Bound states of a waveguide link with two leads

· ↑ ·
· A B
C D ·
· ↓ ·

The lettered columns are 5, 5 and 3 wide, and the rows, from the top, 5 and 4 high. Each arrow continues its row or column to infinity. With hard walls, bound the eigenvalues λₙ of −∇² below the continuum.

Bounds are rounded outwards (lower ones down, upper ones up). Gaps and binding energies come from the printed numbers.

The leads are 5 wide, so the continuum's edge is π²/25 = 0.3947842. Cutting off the leads and separating these pieces, with Neumann conditions on all sides that aren't entirely wall, can only lower any level that lies below the edge:

piece | size | hard on | levels/π²
AB | 8×5 | left, right | (1/8)² + 0 = 1/64; too high: (1/8)² + (1/5)² = 89/1600
C | 5×4 | left, bottom, top | too high: (1/10)² + (1/4)² = 29/400
D | 5×4 | right | (1/10)² + 0 = 1/100; too high: (1/10)² + (1/4)² = 29/400

With two values below 1/25, at most two levels lie there. Hard walls around AD give 106/2025, too high to show binding.

Cut each lead off. A hard wall at the cut raises the levels. A Robin wall with the coefficient κ = √(t − ε), where t is that lead's threshold, can only lower any level that lies below the energy ε. With ε at the edge, finite elements (Lehmann–Goerisch from below, Ritz from above) bracket the count:

lead kept, in widths | Robin levels ≥ | hard levels ≤ | count | time
0 | 0.2703, 0.3776, 0.7838 | 0.3858, 0.6189 | 1 to 2 | 0.2 s
1/2 | 0.3029, 0.3908, 0.5474 | 0.3243, 0.4667 | 1 to 2 | 0.3 s
3/2 | 0.3113, 0.3926, 0.4317 | 0.3126, 0.4131 | 1 to 2 | 0.3 s

Putting ε at each level gives the lower bounds below, and trial tails that decay at the rate κ give the upper ones. Binding is the edge minus the upper bound.

n | κ | lower | upper | binding/edge | gap/binding
1 | 0.2877 | 0.311978 | 0.311986 | 21.0% | 0.0097%
2 | 0.02064 | 0.394345 | 0.394357 | 0.11% | 2.8%

So exactly two levels lie below the edge, and the hard walls miss one. The maps give the trial probabilities in percent (uncertified), with the sign of ψ, or ± where both signs matter.

n = 1, with 13% in the leads:
 · 52  6
 2 27  ·

n = 2, with 88% in the leads:
 · −4 −1
+1 +6  ·